Seven quantum particles joined as a network of 7 bonds: bounds from springs

Seven distinguishable particles of mass 1 move in the one-dimensional continuum at zero total momentum. They are bonded along 16, 17, 26, 36, 47, 57, 67, and H = Σpᵢ²/2mᵢ + Σ_bonds v(r), with ħ = 1. Bound the ground-state energy E for v = √r and v = r³.

Bounds are rounded outwards (lower ones down, upper ones up), and the constants in their formulas in the safe direction. Percentages come from the printed numbers.

If the kinetic energy is at least Σap², with each p conjugate to its bond, then E is at least the sum of the lowest levels e(a) of ap² + v. The naive split divides each particle's 1/2m equally among its bonds. Any springs kr²/2 on the bonds give a split that wastes nothing: if their ground state has ⟨r²⟩ = (1/2)D on a bond, then a = kD²/2 and p = Σₗ⟨rₗ·r⟩pₗ/⟨r²⟩ (optimized Hall–Post). In the tables D, a and e are rounded down in turn, and sums count each bond of a row. For k = 1 the normal modes' z = ω² solve (z − 1)²(z² − 6z + 3)(z² − 6z + 7) = 0, and are 0.551, 1, 1, 1.59, 4.41, 5.45, so Σω = ΣD ≈ 8.44.
bonds | naive a | D | a
16, 17 | 1/4 + 1/8 = 3/8 | 1.096435 | 0.601084
26, 36, 47, 57 | 1/2 + 1/8 = 5/8 | 1.304582 | 0.850967
67 | 1/8 + 1/8 = 1/4 | 1.025459 | 0.525783

For v = √r, scaling gives e(a) ≥ 1.05961 a^(1/5). The best springs obey k ∝ 1/D^(3/4), solved by iteration (0.05 s) and rounded.
bond | naive e | e at k = 1 | tuned k | D | a | e
16 (×2) | 0.8708 | 0.9570 | 0.95 | 1.12691 | 0.60321 | 0.9577
26 (×4) | 0.9645 | 1.0259 | 0.78 | 1.46870 | 0.84126 | 1.0236
67 | 0.8030 | 0.9317 | 1 | 1.04967 | 0.55090 | 0.9405
Summing over bonds gives E ≥ 6.4026 (naive), 6.9493 (k = 1) and 6.9503 (tuned k). Parabolas α + 0.712 kr²/2 that touch v lie above it, so envelope theory gives Σα + (1/2)Σω ≤ 4.9198 + 3.8866 × √0.712, and E ≤ 8.1994. A Gaussian with variances sD has ⟨H⟩ ≤ 0.97165/s + 6.1469 s^(1/4), so E ≤ 7.0105 at s = 0.693. Write it as exp(−ρ²/4s). Any function of this hyperradius ρ sees at most −0.64777∇² + 4.0553 √ρ in 6 dimensions, the operator that reproduces those terms, so E ≤ 6.9929.
Thus 6.9503 ≤ E ≤ 6.9929. Relative to the best upper bound, the three splits fall short by 8.4%, 0.62% and 0.61%, and the envelope misses by 17%. Tuning the springs closes 2% of the gap left at k = 1.

For v = r³, scaling gives e(a) ≥ 1.02294 a^(3/5). The best springs obey k ∝ √D, solved by iteration (0.05 s) and rounded.
bond | naive e | e at k = 1 | tuned k | D | a | e
16 (×2) | 0.5678 | 0.753722 | 0.93 | 1.137138 | 0.601283 | 0.753871
26 (×4) | 0.7715 | 0.928533 | 1 | 1.307456 | 0.854720 | 0.930988
67 | 0.4452 | 0.695559 | 0.9 | 1.068103 | 0.513379 | 0.685666
Summing over bonds gives E ≥ 4.6668 (naive), 5.917135 (k = 1) and 5.917360 (tuned k). Parabolas α + 2.03 kr²/2 that touch v lie below it, so envelope theory gives Σα + (1/2)Σω ≥ −0.9819 + 4.1530 × √2.03, and E ≥ 4.9352. A Gaussian with variances sD has ⟨H⟩ ≤ 1.0383/s + 15.175 s^(3/2), so E ≤ 5.9502 at s = 0.291. Functions of its hyperradius see at most −0.69220∇² + 0.92251 ρ³ in 6 dimensions, so E ≤ 5.9378.
Thus 5.917360 ≤ E ≤ 5.9378. Relative to the best upper bound, the three splits fall short by 21%, 0.35% and 0.34%, and the envelope misses by 17%. Tuning the springs closes 1% of the gap left at k = 1.